The hyperfine ground state of a donor with 21 nuclei

A spin 1/2, S₁, has H = Σ A S₁·I (model values, MHz) with 1 × ²⁰⁹Bi (I = 9/2, A = 50), 2 × ²⁹Si (I = 1/2, A = 4), 6 × ²⁹Si (I = 1/2, A = 3) and 12 × ²⁹Si (I = 1/2, A = 2). Bound the lowest energy E₀.

Bounds are rounded outwards (lower ones down, upper ones up), term by term in the sums for δ. Errors come from the printed bounds.

E₀ is at least the sum of the minima of H's parts, and for spins a ≤ b a dot product lies between −a(b+1) and ab. Nucleus by nucleus, E₀ ≥ −50×(1/2)×(9/2 + 1) − 2×4×(1/2)×(1/2 + 1) − 6×3×(1/2)×(1/2 + 1) − 12×2×(1/2)×(1/2 + 1) = −175.

Call the groups' total spins S₂ to S₅. A star of bonds has no sign problem, so by Perron–Frobenius the ground state has each at its largest size, K = 9/2 for S₂, 2×1/2 = 1 for S₃, 6×1/2 = 3 for S₄ and 12×1/2 = 6 for S₅. Lieb–Mattis gives its total spin, S = |9/2 + 1 + 3 + 6 − 1/2| = 14. The collinear state gives E₀ ≤ −(1/2)×(50×9/2 + 4×1 + 3×3 + 2×6) = −125, and group by group E₀ ≥ −50×(1/2)×(9/2 + 1) − 4×(1/2)×(1 + 1) − 3×(1/2)×(3 + 1) − 2×(1/2)×(6 + 1) = −154.5.

Slice the couplings into nested layers, each with one coupling to a sum of spins S(…):
  46 S₁·S₂ ≥ −46×(1/2)×(9/2 + 1) = −126.5
  S₁·S(2,3) ≥ −1×(1/2)×(11/2 + 1) = −3.25
  S₁·S(2,3,4) ≥ −1×(1/2)×(17/2 + 1) = −4.75
  2 S₁·S(2,3,4,5) ≥ −2×(1/2)×(29/2 + 1) = −15.5
So E₀ ≥ −150.

For spin 1/2 and A > 0 the ground state has every group up and the central spin down, mixed with single flip-flops. Its energy is −ΣAK/2 − δ, where the secular equation reads δ = Σ A²K/(2ΣAK + 2δ − A). Here 2ΣAK = 500 and A²K = 50²×9/2 = 11250, 4²×1 = 16, 3²×3 = 27, 2²×6 = 24. The right side falls with δ, so upper and lower bounds alternate, starting from half the largest A:
  δ ≤ 25 gives δ ≥ 11250/500 + 16/546 + 27/547 + 24/548 ≥ 22.5 + 0.02 + 0.04 + 0.04 = 22.6
  δ ≥ 22.6 gives δ ≤ 11250/495.2 + 16/541.2 + 27/542.2 + 24/543.2 ≤ 22.72 + 0.03 + 0.05 + 0.05 = 22.85
  δ ≤ 22.85 gives δ ≥ 11250/495.7 + 16/541.7 + 27/542.7 + 24/543.7 ≥ 22.695 + 0.029 + 0.049 + 0.044 = 22.817
  δ ≥ 22.817 gives δ ≤ 11250/495.634 + 16/541.634 + 27/542.634 + 24/543.634 ≤ 22.699 + 0.03 + 0.05 + 0.045 = 22.824
So E₀ ≥ −(500/4 + 22.824) = −147.824, and E₀ ≤ −147.817.

From above, couple spins of sizes a and b to c (a ⊗ b → c), step by step. In a coupled state Sᵢ acts as gᵢS(X) (projection theorem), with g = 1 at first. Joining X to Y adds the energy G times the product S(X)·S(Y), where G = Σ A gᵢgⱼ over the bonds between them:
  Align S(3,4,5) to 10: g = 1/10 for spin 1, 3/10 for spin 3 and 3/5 for spin 6.
  S₁ with S₂, 1/2 ⊗ 9/2 → 4: product (20 − 0.75 − 24.75)/2 = −2.75, G = 50, energy −137.5; g scales by (0.75 − 2.75)/20 = −1/10 and 11/10.
  S(1,2) with S(3,4,5), 4 ⊗ 10 → 14: product (210 − 20 − 110)/2 = 40, G = 4×(−1/10)×(1/10) + 3×(−1/10)×(3/10) + 2×(−1/10)×(3/5) = −0.25, energy −10.
So E₀ ≤ −137.5 − 10 = −147.5, with S = 14.

Diagonalizing 5 states certifies −147.8213 ≤ E₀ ≤ −147.8212 MHz. Measured from the upper end, and relative to the 22.8212 that it gains below the collinear state, the errors are 119% for nuclei, 29% for groups, 9.5% for layers, 0.012% for δ's lower bound on E₀ and 1.4% for the coupled state. At total Sᶻ = 14, ⟨Sᶻ⟩ ≈ −0.416 for S₁, 4.416 for S₂, 1.000 for S₃, 3.000 for S₄ and 6.000 for S₅.